The best order of 5 unequal inverse-square repellers in a linear harmonic trap

5 classical particles move on the x axis: 1 of kind A (charge q = 2, trap energy 0.5x²), 1 of kind B (charge q = 3, trap energy 0.5x²), 2 of kind C (charge q = 4, trap energy 0.5x²) and 1 of kind D (charge q = 9, trap energy 0.5x²). A pair at distance r adds qq′/r². Find the order in the ground state, and enclose its energy E₀.

Bounds, including the cost of other orders, are rounded outwards (lower ones down, upper ones up), and the closest rival's energy down and its slack up. Percentages come from the printed bounds.

Clusters first. Write each trap energy as kx²/2. The k total 5, so Lagrange's identity bounds the trap energy below by Σ_pairs kk′r²/10, and each pair can be minimized alone.
pair | number | energy | best r | minimum
AB | 1 | (1/10)r² + 6/r² | 2.783 | 1.5492
AC | 2 | (1/10)r² + 8/r² | 2.991 | 1.7889
AD | 1 | (1/10)r² + 18/r² | 3.663 | 2.6833
BC | 2 | (1/10)r² + 12/r² | 3.31 | 2.1909
BD | 1 | (1/10)r² + 27/r² | 4.054 | 3.2863
CC | 1 | (1/10)r² + 16/r² | 3.557 | 2.5298
CD | 2 | (1/10)r² + 36/r² | 4.356 | 3.7947
So E₀ ≥ 25.59. The sum of a triple's three such pair energies has the minimum (certified as below) BAC 6.372 (×2), BAD 8.325 (×1), CAC 6.928 (×1), CAD 9.012 (×2), CBC 8.198 (×1), CBD 10.535 (×2), CCD 11.863 (×1). Each pair lies in 3 triples, and dividing the total by 3 gives E₀ ≥ 29.05. The 5 clusters of 4, divided by 3, give 32.73.

In a fixed order each pair energy is convex in x′ − x, so it lies above its tangent at trial positions, a constant force 2qq′/r³. The particles then decouple. With G the net force on one from the others, minimizing kx²/2 − Gx gives E ≥ E_trial − Σ (kx − G)²/(2k) for that whole order. Take CCABD at −3.82, −1.67, −0.04, 1.46, 4.07. For each later particle, a row gives the distance, the pair energy and the force on that particle.
C₁ | 2.15, 3.46133, 3.2198 | 3.78, 0.55989, 0.2962 | 5.28, 0.43044, 0.163 | 7.89, 0.57829, 0.1466
C₂ | 1.63, 3.01103, 3.6945 | 3.13, 1.22488, 0.7827 | 5.74, 1.09264, 0.3807
A₃ | 1.5, 2.66667, 3.5556 | 4.11, 1.06559, 0.5185
B₄ | 2.61, 3.96354, 3.0372
particle | G | kx | slack
C₁ | −3.8256 | −3.82 | 1.6×10⁻⁵
C₂ | −1.6381 | −1.67 | 0.00051
A₃ | −0.0834 | −0.04 | 0.00094
B₄ | 1.4641 | 1.46 | 8.4×10⁻⁶
D₅ | 4.083 | 4.07 | 8.5×10⁻⁵
The rows' pair energies sum to 5.02995 + 5.32855 + 3.73226 + 3.96354, and the trap adds 18.03970. The minimum for CCABD is therefore in [36.0924, 36.0940].

trial for CCABD | lower | upper | gap/E₀
equal spacing 2 from −4, matched to the equilibrium | 2 | 39 | 103%
equilibrium rounded to 0.1 | 35.62 | 36.13 | 1.4%
equilibrium rounded to 0.01 | 36.0924 | 36.0940 | 0.0044%
equilibrium rounded to 0.001 | 36.093883 | 36.093916 | 9.1×10⁻⁵%
Measured from the final upper bound, the cluster bounds leave 29%, 20% and 9.3%.

The closest rival, CBACD, taken at −3.71, −1.7, −0.2, 1.42, 4.19, has the unbalanced forces 0.001, 0.045, −0.063, −0.017, 0.033, so it can't go below its energy less its slack, 36.289 − 0.004 = 36.285. Certifying all 30 orders (up to reflection) at their equilibria, in interval arithmetic, took 0.05 s. The table has the lowest 14 and the highest two.
rank | order | spacings | E, at least
1 | CCABD | 2.15, 1.63, 1.50, 2.61 | 36.093913
2 | CBACD | 2.01, 1.49, 1.62, 2.78 | 36.289
3 | CCBAD | 2.15, 1.80, 1.50, 2.42 | 36.335
4 | CBCAD | 2.01, 1.79, 1.63, 2.42 | 36.613
5 | CABCD | 1.84, 1.47, 1.79, 2.77 | 36.725
6 | CACBD | 1.84, 1.60, 1.80, 2.61 | 36.800
7 | BCACD | 1.96, 1.62, 1.62, 2.77 | 37.30
8 | BCCAD | 1.95, 1.93, 1.62, 2.42 | 37.70
9 | BACCD | 1.66, 1.58, 1.93, 2.77 | 38.20
10 | ACBCD | 1.70, 1.78, 1.79, 2.76 | 39.02
11 | ACCBD | 1.70, 1.92, 1.79, 2.60 | 39.18
12 | ABCCD | 1.58, 1.76, 1.93, 2.76 | 39.50
13 | CBADC | 2.00, 1.50, 2.06, 2.62 | 40.03
14 | CABDC | 1.83, 1.47, 2.25, 2.61 | 40.62
29 | ABDCC | 1.56, 2.18, 2.39, 2.11 | 44.53
30 | ACDCB | 1.67, 2.36, 2.37, 1.91 | 45.74
The first equilibrium's energy is at most 36.093914. So 36.093913 ≤ E₀ ≤ 36.093914, and the ground state is CCABD. Any inequivalent order costs at least 0.19 more, about 0.53% of E₀.